Inner projections for two electrons on a sphere

Two electrons on the surface of a sphere in ℝ³ have H = −½(∇₁² + ∇₂²) + V, with V = 1/r along the chord r, for unit radius. For a radius of 1 bohr the energy is E hartree. E is the second level of symmetry ¹P°, whose states are functions of r times z₁ + z₂.

Bounds are rounded outwards (lower ones down, upper ones up). Gaps come from the printed numbers.

Write the state as f(r) times the free state with orbital momenta 0 and 1. On f, H = 1 + K + V, and means ⟨…⟩ have the weight r(4 − r²) on [0, 2]. Here Krᵏ = ¼k(k + 4) rᵏ − k² rᵏ⁻², so Kr = −1/r + (5/4)r and Kr² = −4 + 3r². Its levels are 0, 3, 8, 15, … ⟨Krᵏ⟩ = 0 and ⟨r⟩ = 16/15 give ⟨r⁻¹⟩ = 4/3, ⟨r²⟩ = 4/3, ⟨r³⟩ = 64/35, ⟨r⁴⟩ = 8/3 and ⟨r⁵⟩ = 256/63.

Schwarz's inequality gives V ≥ |g⟩⟨g|/⟨g²/V⟩ for any g. Choosing g = (K − ε)f makes this weaker repulsion solvable: it lifts as many of K's levels above ε as the quadratic form G = ⟨fg⟩ + ⟨g²/V⟩ has negative directions. Try f = 1 − (3/4)r², with Kf = 3 − (9/4)r² and 1/V = r:
⟨f²⟩ = ⟨1 − (3/2)r² + (9/16)r⁴⟩ = 1 − 2 + 3/2 = 1/2
⟨rf²⟩ = ⟨r − (3/2)r³ + (9/16)r⁵⟩ = 16/15 − 96/35 + 16/7 = 64/105.
So G = (64/105)(ε − 3)² − (1/2)(ε − 3), negative from 3.000 to 3.820. Hence E − 1 ≥ 3.820.

At ε = 4.338, one of two levels must be lifted:
f = 1 + 1.365r − 1.702r²
g = −1.365/r + 2.47 − 4.21512r + 2.277276r²
⟨fg⟩ ≈ −1.408624
⟨g²/V⟩ ≈ 1.408593.
G ≈ −0.000031 < 0, so E − 1 ≥ 4.338. Bazley's projection on 2, 3, 4, 8 and 16 of K's eigenfunctions gives 4.008, 4.185, 4.254, 4.345 and 4.385.

Building f from the first n of 1, r, r², …, with Rayleigh–Ritz in the same, encloses E − 1. Gaps are relative to V's shift of this level, about 1.42.
n | lower | upper | gap | time
3 | 4.338 | 4.438 | 7.0% | 10 ms
4 | 4.42224 | 4.42257 | 0.023% | 10 ms
6 | 4.42253813 | 4.42253825 | 8.5×10⁻⁶% | 20 ms
8 | 4.42253823819 | 4.42253823829 | 7.0×10⁻⁹% | 30 ms
So 5.42253823819 ≤ E ≤ 5.42253823829.